An expectation value from energy bounds for a well with exponential walls

(a) A particle on the line has H = −d²/dx² + V with V = 2e^(−2x) + (1/2)e^(2x) (ħ²/2m = 1). E₀ is its lowest energy. Enclose ⟨e^(−2x)⟩₀, the average in the eigenstate of energy E₀.
(b) As in (a), with V = 4e^(−2x) + (1/2)e^(2x).

Bounds are rounded outwards (lower ones down, upper ones up). Gaps and percentages come from the rounded numbers as printed.

(a) Put y = e^(−x) > 0, so that y′ = −y and V = 2y² + 1/(2y²).

If H + λO ≥ e, then E₀ + λ⟨O⟩₀ ≥ e. With an upper bound on E₀, each sign of λ bounds ⟨O⟩₀ from one side. Here O = y². Take ψ = φ = y³ e^(−4y), so that ψ′/φ = 4y − 3. Averaging over the normalized φ², ⟨yⁿ⁺¹⟩/⟨yⁿ⟩ = (n + 6)/8, so ⟨1/y²⟩ = 16/5, ⟨y⟩ = 3/4 and ⟨y²⟩ = 21/32. Then
  kinetic = ⟨16y² − 24y + 9⟩ = 21/2 − 18 + 9 = 3/2
  potential = ⟨2y² + 1/(2y²)⟩ = 21/16 + 8/5 = 233/80
and E₀ ≤ 3/2 + 233/80 = 353/80 < 4.413.

For real W(x), integrating ‖ψ′ + Wψ‖² by parts gives H = A†A + U, with A = d/dx + W and U = V + W′ − W². As A†A ≥ 0, H ≥ inf U, and a number lies under U if the difference can be written with no negative term.

With λ = 2, V becomes 4y² + 1/(2y²). For W = 7/(10y) − 2y,
  W′ = 2y + 7/(10y) and W² = 4y² − 14/5 + 49/(100y²)
  U = 2y + 14/5 + 7/(10y) + 1/(100y²)
  y²(U − 311/60) = 2y³ − 143y²/60 + 7y/10 + 1/100 = (y − 3/5)²(2y + 1/60) + 1/250 ≥ 0
so H + 2O ≥ 311/60 > 5.183. Hence ⟨O⟩₀ ≥ (311/60 − 4.4125)/2 = 37/96 > 0.385.

With λ = −1, V becomes y² + 1/(2y²). For W = 7/(10y) − y,
  W′ = y + 7/(10y) and W² = y² − 7/5 + 49/(100y²)
  U = y + 7/5 + 7/(10y) + 1/(100y²)
  y²(U − 46/15) = y³ − 5y²/3 + 7y/10 + 1/100 = y(y − 5/6)² + y/180 + 1/100 ≥ 0
so H − O ≥ 46/15 > 3.066. Hence ⟨O⟩₀ ≤ (46/15 − 4.4125)/(−1) = 323/240 < 1.346.

So 0.385 ≤ ⟨e^(−2x)⟩₀ ≤ 1.346, a gap of 118% of the observable's standard deviation (0.813). Numerically (uncertified) ⟨e^(−2x)⟩₀ ≈ 0.7523. On the same scale the lower bound misses it by 45%, and the upper by 73%.

(b) Put y = e^(−x) > 0, so that y′ = −y and V = 4y² + 1/(2y²).

Take ψ = φ = y³ e^(−5y), so that ψ′/φ = 5y − 3. Averaging over the normalized φ², ⟨yⁿ⁺¹⟩/⟨yⁿ⟩ = (n + 6)/10, so ⟨1/y²⟩ = 5, ⟨y⟩ = 3/5 and ⟨y²⟩ = 21/50. Then
  kinetic = ⟨25y² − 30y + 9⟩ = 21/2 − 18 + 9 = 3/2
  potential = ⟨4y² + 1/(2y²)⟩ = 42/25 + 5/2 = 209/50
and E₀ ≤ 3/2 + 209/50 = 142/25 = 5.68.

With λ = 4, V becomes 8y² + 1/(2y²). For W = 7/(10y) − 14y/5,
  W′ = 14y/5 + 7/(10y) and W² = 196y²/25 − 98/25 + 49/(100y²)
  U = 4y²/25 + 14y/5 + 98/25 + 7/(10y) + 1/(100y²)
  y²(U − 34/5) = 4y⁴/25 + 14y³/5 − 72y²/25 + 7y/10 + 1/100 = (y − 1/2)²(4y²/25 + 74y/25 + 1/25) ≥ 0
so H + 4O ≥ 34/5 = 6.8. Hence ⟨O⟩₀ ≥ (34/5 − 5.68)/4 = 7/25 = 0.28.

With λ = −2, V becomes 2y² + 1/(2y²). For W = 7/(10y) − 7y/5,
  W′ = 7y/5 + 7/(10y) and W² = 49y²/25 − 49/25 + 49/(100y²)
  U = y²/25 + 7y/5 + 49/25 + 7/(10y) + 1/(100y²)
  y²(U − 79/20) = y⁴/25 + 7y³/5 − 199y²/100 + 7y/10 + 1/100 = y(y − 7/10)²(y/25 + 182/125) + (18/625)(y − 7/30)² + 527/62500 ≥ 0
so H − 2O ≥ 79/20 = 3.95. Hence ⟨O⟩₀ ≤ (79/20 − 5.68)/(−2) = 173/200 = 0.865.

So 0.280 ≤ ⟨e^(−2x)⟩₀ ≤ 0.865, a gap of 118% of the observable's standard deviation (0.495). Numerically (uncertified) ⟨e^(−2x)⟩₀ ≈ 0.5032. On the same scale the lower bound misses it by 45%, and the upper by 73%.